Building the Kantorovich potential of three electrons on 6 sites of a triangular lattice

A finite lattice model has three electrons, at most one per site. Along two unit vectors at 60°, the sites are A (2,0), B (1,1), C (2,1), D (1,2), E (0,3), F (1,3):

   A
  B C
   D
  E F

The Coulomb pair energy 120/r is rounded to w = 120, 69, 60, 45 at squared distances r² = 1, 3, 4, 7. The mean occupations are ρ = A 0.9, B 0.7, C 0.6, D 0.4, E 0.2, F 0.2. A plan is a mixture of configurations (lists of occupied sites) with these means, and V is the least mean repulsion of any plan. No quantum state with these occupations has less.

The pair energies are
    B   C   D   E   F
A 120 120  69  45  45
B     120 120  69  60
C         120  60  69
D             120 120
E                 120

Given any potential u on the sites, call a configuration's repulsion minus its sum of u its net energy. If c is the lowest of the 20 net energies, averaging gives V ≥ c + Σ u_i ρ_i. Start from u = 0. The lowest configuration is AEF, so V ≥ c = 45 + 45 + 120 = 210.

If every lowest configuration has at most k electrons in a set S, but ρ(S) > k, raising u on S by δ gains δ(ρ(S) − k), until a fuller configuration ties. Each step scans many sets for an S with a large gain. It lists the configurations that are lowest, then one that ties with them soonest and its present net energy.
1. S = BCD has ρ = 1.7 but gets none from AEF. ABF has 1 there, at 225, so δ = 15. Now u = (0, 15, 15, 15, 0, 0), c = 210, V ≥ 235.5.
2. S = ABCD has ρ = 2.6 but gets at most 2 from ABF, ACE, AEF. ABD has 3 there, at 309 − 15 − 15 = 279, so δ = 69. Now u = (69, 84, 84, 84, 0, 0), c = 72, V ≥ 276.9.
3. S = ABC has ρ = 2.2 but gets 2 from ABD, ABF, ACD, ACE. ABC has 3 there, at 360 − 69 − 84 − 84 = 123, so δ = 51. Now u = (120, 135, 135, 84, 0, 0), c = −30, V ≥ 287.1.
4. S = BCDEF has ρ = 2.1 but gets 2 from ABC, ABD, ABF, ACD, ACE. BCE has 3 there, at 249 − 135 − 135 = −21, so δ = 9. Now u = (120, 144, 144, 93, 9, 9), c = −48, V ≥ 288.

The lowest configurations can now be mixed into ρ, and such a plan attains the bound:
probability | configuration | repulsion | sum of u
0.2 | ABC | 120 + 120 + 120 = 360 | 408
0.2 | ABD | 120 + 69 + 120 = 309 | 357
0.2 | ABF | 120 + 45 + 60 = 225 | 273
0.2 | ACD | 120 + 69 + 120 = 309 | 357
0.1 | ACE | 120 + 45 + 60 = 225 | 273
0.1 | BCE | 120 + 69 + 60 = 249 | 297
Hence V = 0.2·360 + 0.2·309 + 0.2·225 + 0.2·309 + 0.1·225 + 0.1·249 = 288, which is 63.78 below the mean field, Σ_{i<j} w_ij ρ_i ρ_j = 351.78. Relative to that 63.78, the gap was 122% initially, 82% after step 1, 17% after step 2 and 1.4% after step 3.

A state with this density exceeds V by its mean net energy above c. The next configurations are ABE (9 above), ACF (9 above), BCD (27 above), ADE (60 above), ADF (60 above) and BDF (102 above), which ties with one other. So any state with this density, quantum or classical, whose repulsion is at most 288.9 has at least 90% of its probability on the seven lowest ones.